Lowest level of a nonomino with hard, free and attractive walls

· A B · ·
· C D · ·
E F G H I

In the union of these 9 unit squares, a particle has the energy ∫|∇ψ|² + ∮αψ², so that ∂ψ/∂n + αψ = 0 on the boundary. Here α = −1 along the bottom of EFGHI; α = 0 (free, or Neumann) along the left of AC and the right of BD; and α = ∞ (hard, ψ = 0) on every other wall. Bound the lowest eigenvalue λ, in the continuum, and decide its sign. Also bound s = ∫ψ² over the wall with α = −1, for the normalized ground state.

Bounds are rounded outwards (lower ones down, upper ones up). Gaps and the bounds on s come from the printed numbers.

Along a straight run of squares, the energy per unit probability is at least the lowest level of an interval with the same length and end coefficients.

direction | runs | length | α at the ends | level ≥
along x | AB, CD | 2 | 0, 0 | 0
along x | EFGHI | 5 | ∞, ∞ | 0.394
along y | ACF, BDG | 3 | −1, ∞ | −0.990
along y | E, H, I | 1 | −1, ∞ | 0

No square's two runs are cheaper than A's, so slicing gives λ ≥ −0.99.

From above, try a piecewise bilinear ψ with these corner values:

 ·  0  0  0  ·  ·
 ·  2  1  2  ·  ·
 0  0  7  0  0  0
 0 13 19 18  9  0

Summed over A to I, ∫|∇ψ|² = (16 + 16 + 142 + 142 + 676 + 1192 + 1482 + 1296 + 324)/6 = 881 and ∫ψ² = (28 + 28 + 280 + 280 + 676 + 4018 + 5088 + 2268 + 324)/36 = 2165/6. The integral of ψ² is 2621/3 where α = −1. So λ ≤ 44/2165 ≤ 0.02033.

Hersch's method gives each shared edge its own number p, and adds p∫ψ² over that edge to the energy on one side and −p∫ψ² on the other, which changes nothing in total. Each square then separates into intervals with these Robin coefficients at their ends (α at walls), and λ is at least the lowest square's level. The table gives each interval's two coefficients and its ground state, with rounded constants and coordinates measured within the square, and adds up the exact levels, each rounded down.

square | x ends: ground state | y ends: ground state | level ≥
A | (0, 0): 1 | (−1.1, ∞): sinh(0.553(1−y)) | −0.307
B | (0, 0): 1 | (−1.1, ∞): sinh(0.553(1−y)) | −0.307
C | (0, −0.1): cosh(0.322x) | (−0.7, 1.1): sinh(0.572(1−y) + 0.58) | −0.104 − 0.328 = −0.432
D | (0.1, 0): cos(0.311(1−x)) | (−0.8, 1.1): sinh(0.727(1−y) + 0.79) | 0.096 − 0.529 = −0.433
E | (∞, −1.1): sinh(0.553x) | (−1, ∞): (1−y) | −0.307
F | (1.1, −0.1): cos(0.812x − 0.93) | (−1, 0.7): cosh(1.05(1−y) + 0.80) | 0.659 − 1.103 = −0.444
G | (0.1, 0.7): cos(0.825x − 0.12) | (−1, 0.8): cosh(1.03(1−y) + 1.0) | 0.679 − 1.067 = −0.388
H | (−0.7, 1.1): sinh(0.572(1−x) + 0.58) | (−1, ∞): (1−y) | −0.328
I | (−1.1, ∞): sinh(0.553(1−x)) | (−1, ∞): (1−y) | −0.307

Hence λ ≥ −0.444, set by F. Subdividing tightens this. Each row below uses the optimal p on its grid for the lower bound, and Rayleigh–Ritz with piecewise biquadratic functions for the upper one. The best trial state's kinetic energy is 1.99. Graded parts grow as 1:3:5:… from both ends.

parts per side | numbers p | functions | lower | upper | gap/kinetic energy | time
1 | 10 | 36 | −0.397 | −0.167 | 12% | 4 ms
2 equal | 56 | 146 | −0.360 | −0.204 | 7.8% | 9 ms
4 graded | 256 | 582 | −0.310 | −0.237 | 3.7% | 20 ms
8 graded | 1088 | 2318 | −0.282 | −0.250 | 1.6% | 80 ms
16 graded | 4480 | 9246 | −0.269 | −0.255 | 0.70% | 0.4 s

The attraction pulls λ below zero, which row 1 above is the first to prove.

If α = −1 is changed to β, the old ground state shows that the new level is at most −0.255 + (β + 1)s.

β | lower | upper | hence
−1.5 | −1.6347 | −1.6249 | s ≤ 2.76
−1.1 | −0.506 | −0.488 | s ≤ 2.51
−0.9 | −0.0609 | −0.0397 | s ≥ 1.94
−0.5 | 0.580 | 0.611 | s ≥ 1.67

The best biquadratic trial state has s = 2.24.